Three bosons on a ring with a barrier

Three bosons (ħ = m = 1) move in the continuum on a ring of circumference 12, with −6 ≤ x ≤ 6, in the potential v(x) = χ[−0.5, 0.5], where χ is 1 on its interval and 0 elsewhere. They have the Rydberg-dressed repulsion w(r) = 2/[1 + r⁶] along the chord r = (12/π)|sin(πΔx/12)|. E is the lowest level without flux. What does a flux Φ of half a quantum do?

Bounds, including those on one-particle levels, are rounded outwards (lower ones down, upper ones up). Gaps come from the printed numbers.

The lowest one-particle levels are:
Φ | orbital | free wavenumber | energy to first order in v | certified at least
0 | 1 | 0 | 0 + 0.083 | 0.027
0 | 2, 3 | ±(1/6)π | 0.137 + 0.083 ± 0.080 | 0.140, 0.251
0 | 4, 5 | ±(1/3)π | 0.548 + 0.083 ± 0.069 | 0.560, 0.702
½ | 1, 2 | ±(1/12)π | 0.034 + 0.083 ± 0.082 | 0.035, 0.111
Dropping w gives E ≥ 3 × 0.027 = 0.081.

A preliminary trial state gives E ≤ 0.5. Bazley's inequality w ≥ P[P(w + c)⁻¹P]⁻¹P − c holds for any projection P and shift c > 0. If P keeps the orbital products with energy under the cutoff 0.5 + 3c, all others stay at or above 0.5, and a finite matrix gives the bound. Projected singly, the pairs in the orbitals (1,1,1), even or odd under exchange, would trade means for harmonic means:
pair | number | ⟨w⟩ | 1/⟨1/(w + 0.05)⟩ − 0.05
(1,1) even | 3 | 0.472 | 0.037
First order is about 0.081 + 3 × 0.472 ≈ 1.497. The cutoff 0.65 keeps ten states and gives 0.275. The best trial state's main configurations in the first eight orbitals have these uncertified weights.
orbitals | energy | in that matrix's lowest state | in the best trial state
(1,1,1) | 3 × 0.027 = 0.081 | 0.7926 | 0.3978
(1,1,3) | 2 × 0.027 + 0.251 = 0.305 | 0.0626 | 0.1950
(1,2,2) | 0.027 + 2 × 0.140 = 0.307 | 0.1259 | 0.1722
(2,3,4) | 0.140 + 0.251 + 0.560 = 0.951 | left out | 0.0569
(3,3,3) | 3 × 0.251 = 0.753 | left out | 0.0429
(2,2,5) | 2 × 0.140 + 0.702 = 0.982 | left out | 0.0375
(1,4,4) | 0.027 + 2 × 0.560 = 1.147 | left out | 0.0219
all others | – | 0.0189 | 0.0758

Rayleigh–Ritz gives upper bounds, and gaps are relative to w's effect, 0.412.
c | cutoff | states | lower | upper | gap | time
0.05 | 0.65 | 10 | 0.27 | 0.85 | 141% | 20 ms
0.3 | 1.4 | 27 | 0.446 | 0.524 | 19% | 30 ms
0.7 | 2.6 | 69 | 0.484 | 0.496 | 2.9% | 30 ms
1.5 | 5 | 183 | 0.4910 | 0.4937 | 0.66% | 40 ms
3 | 9.5 | 467 | 0.4920 | 0.4936 | 0.39% | 90 ms
7 | 21.5 | 1540 | 0.49309 | 0.49321 | 0.029% | 1.2 s
At the fixed cutoff 9.5, c = 0.15 gives 0.4881, c = 1.5 gives 0.4912, c = 3 gives 0.4920 and c = 3.3 gives only the omitted states' 9.5 − 3 × 3.3 = −0.4. Altogether 0.49309 ≤ E ≤ 0.49321.

The same method encloses the other state.
state | bound without w | main orbitals and weight | lower | upper | minus E
lowest level at Φ = ½ | 0.105 | (1,2,2), 30% | 0.53414 | 0.53425 | [0.04093, 0.04116]
The flux raises the ground state by between 0.04093 and 0.04116.

Other repulsions give:
w | ground state at Φ = 0 | at Φ = ½ | shift
0.2/[1 + r⁶] | [0.19430, 0.19438] | [0.22889, 0.22897] | [0.03451, 0.03467]
0.5/[1 + r⁶] | [0.29700, 0.29727] | [0.33927, 0.33955] | [0.04200, 0.04255]
1/[1 + r⁶] | [0.39636, 0.39705] | [0.44028, 0.44095] | [0.04323, 0.04459]
3/[1 + r⁶] | [0.5415, 0.5439] | [0.5805, 0.5828] | [0.0366, 0.0413]